Pairing of 18 active electrons in shells of a cubic grain: quasi-spin bounds

Above eleven frozen levels, the model keeps five levels at ε = 0, 2, 3, 5, 6 (in model units), with room for 3, 6, 4, 6, 6 time-reversed pairs. Of the 18 electrons, one in level 2 and one in level 4 stay unpaired (seniority 2), and their fixed energy 7 is left out. With p_j pairs in level j, and S₊ = Σ S_j₊ creating a pair in any state,
H = 4 p₂ + 6 p₃ + 10 p₄ + 12 p₅ − G S₊S₋, G = 1.5.
Bound the lowest energy E in this sector.

Bounds are rounded outwards (lower ones down, upper ones up), and the terms that go into them to the safe side. Gaps come from the printed numbers, unless stated otherwise.

Blocking leaves Ω = 3, 5, 4, 5, 6 places for 8 pairs. The levels are quasi-spins 3/2, 5/2, 2, 5/2, 3, with S_j₊S_j₋ = p_j(Ω_j − p_j + 1). The Fermi sea p = (3, 5, 0, 0, 0) gives E ≤ 20 − 1.5·(3·1 + 5·1) = 8. The total quasi-spin is ≤ 23/2, so its Casimir gives S₊S₋ ≤ 8·16 = 128 and E ≥ 20 − 1.5·128 = −172. The state φ that attains 128 fills each level to 8/23, and has energy (8/23)·166 − 192 ≤ −134.2.

Pair vibrations (RPA). Close the lowest level, with three pairs and energy 0. Let b = S_j₋/√Ω_j above and S_j₊/√Ω_j below. Then b†b is at most the number of excitations and [b, b†] ≤ 1, so Bogoliubov's sum of squares for true bosons, if stable, still bounds H from below. Give the bosons the coupling 0.14, and bound the other 1.36 of G by the Casimir. The modes solve
3/z + 5/(4 − z) + 4/(6 − z) + 5/(10 − z) + 6/(12 − z) = 1/0.14.
At z = 2.57 the left side is at most 1.168 + 3.497 + 1.167 + 0.673 + 0.637 < 1/0.14, so this chemical potential is stable, and the root below that is ≤ 0.81. Its shift from the closed level gives the zero-point energy, and the five extra pairs count at the chemical potential, so E ≥ 0 + 5·2.57 − (0.81 − 0) − 1.36·128 ≥ −162.1.

Schur complement. The state φ draws 8 of 23 places without replacement, so its energy variance is (8·15/22)·[1588/23 − (166/23)²] ≤ 92.47. Orthogonal to φ the quasi-spin is ≤ 21/2, so S₊S₋ ≤ 7·15 and H ≥ 20 − 1.5·105 = −137.5. With φ's energy rounded down, the lower root of (−134.27 − E)(−137.5 − E) = 92.47 gives E ≥ −145.7.

Two-level pieces. Write H as a sum of four pieces, each with one step of the spectrum and a share of G, so that E is at least the sum of their minima. With q pairs above level k, a piece is tridiagonal in q, for two quasi-spins that Perron–Frobenius makes maximal.
k | piece | quasi-spins | q | lowest ≥
1 | 4 q − 0.42 S₊S₋ | 3/2, 10 | 5 to 8 | −27.05
2 | 2 q − 0.285 S₊S₋ | 4, 15/2 | 0 to 8 | −26.83
3 | 4 q − 0.555 S₊S₋ | 6, 11/2 | 0 to 8 | −57.43
4 | 2 q − 0.24 S₊S₋ | 17/2, 3 | 0 to 6 | −27.26
Piece 1 has diagonal (−14.86, −15.48, −14.42, −11.68) and off-diagonal −0.42·(√270, √392, √312). Shifted by 27.05, its pivots are 12.2, 7.66, 3.61, 0.11 > 0.
Piece 4 has diagonal (−19.2, −17.92, −15.68, −12.48, −8.32, −3.2, 2.88) and off-diagonal −0.24·(√480, √770, √864, √780, √560, √270). Shifted by 27.26, its pivots are 8.06, 5.91, 4.08, 2.57, 1.44, 1.69, 21 > 0.
Summing all four, E ≥ −138.57.

Barta. No off-diagonal element of H is positive, so E is at least the least local energy Hψ/ψ of any ψ > 0. With the amplitude Π x_j^p_j on each placement of the 8 pairs, Hψ/ψ = Σ 2ε_j p_j − G[8 + (Σ p_j/x_j)(Σ (Ω_j − p_j) x_j)]. For x = 1, 0.881, 0.826, 0.74, 0.703, the five lowest of the 355 fillings p and the highest are
(3, 1, 4, 0, 0): 28 − 1.5·(8 + 8.9777·11.442) ≥ −138.09
(0, 4, 4, 0, 0): 40 − 1.5·(8 + 9.383·11.799) ≥ −138.07
(3, 2, 3, 0, 0): 26 − 1.5·(8 + 8.9022·11.387) ≥ −138.06
(0, 0, 4, 4, 0): 64 − 1.5·(8 + 10.2481·12.363) ≥ −138.05
(3, 3, 2, 0, 0): 24 − 1.5·(8 + 8.8266·11.332) ≥ −138.04
(3, 0, 0, 0, 5): 60 − 1.5·(8 + 10.1124·12.112) ≥ −135.73
So E ≥ −138.09.

The projected BCS state (S₁₊ + 0.89 S₂₊ + 0.83 S₃₊ + 0.74 S₄₊ + 0.7 S₅₊)⁸|blocked⟩/8! has a squared norm of about 18192, the t⁸ coefficient of (1 + t)³ (1 + 0.7921 t)⁵ (1 + 0.6889 t)⁴ (1 + 0.5476 t)⁵ (1 + 0.49 t)⁶. It has ⟨p⟩ ≈ 1.36, 1.97, 1.44, 1.53, 1.70 and, from unrounded values, Σ 2ε_j⟨p_j⟩ ≤ 52.1932 and ⟨S₊S₋⟩ ≥ 126.10482, so E ≤ 52.1932 − 1.5·126.10482 ≤ −136.964. Barta's least and greatest local energies Hψ/ψ for a converged ψ > 0 (355 components, 20 ms) give −136.968 ≤ E ≤ −136.967, with ⟨p⟩ ≈ 1.36, 1.95, 1.45, 1.54, 1.70. That upper bound is a gain of 144.967 on the sea, of which this projected state misses 0.0021%.

The column G = 1.5 gives the gap from each lower bound above to −136.967, as a share of that gain. The other two use their own gains, and retuned, unrounded bounds.
method | G = 0.375 | G = 1.5 | G = 6 | time
Casimir | 152% | 24% | 5.4% | <1 ms
bosons | 96% | 17% | 4.0% | 0.1 s
Schur | 120% | 6.0% | 0.035% | <1 ms
two-level pieces | 27% | 1.1% | 0.057% | 60 ms
Barta | 17% | 0.77% | 0.038% | 40 ms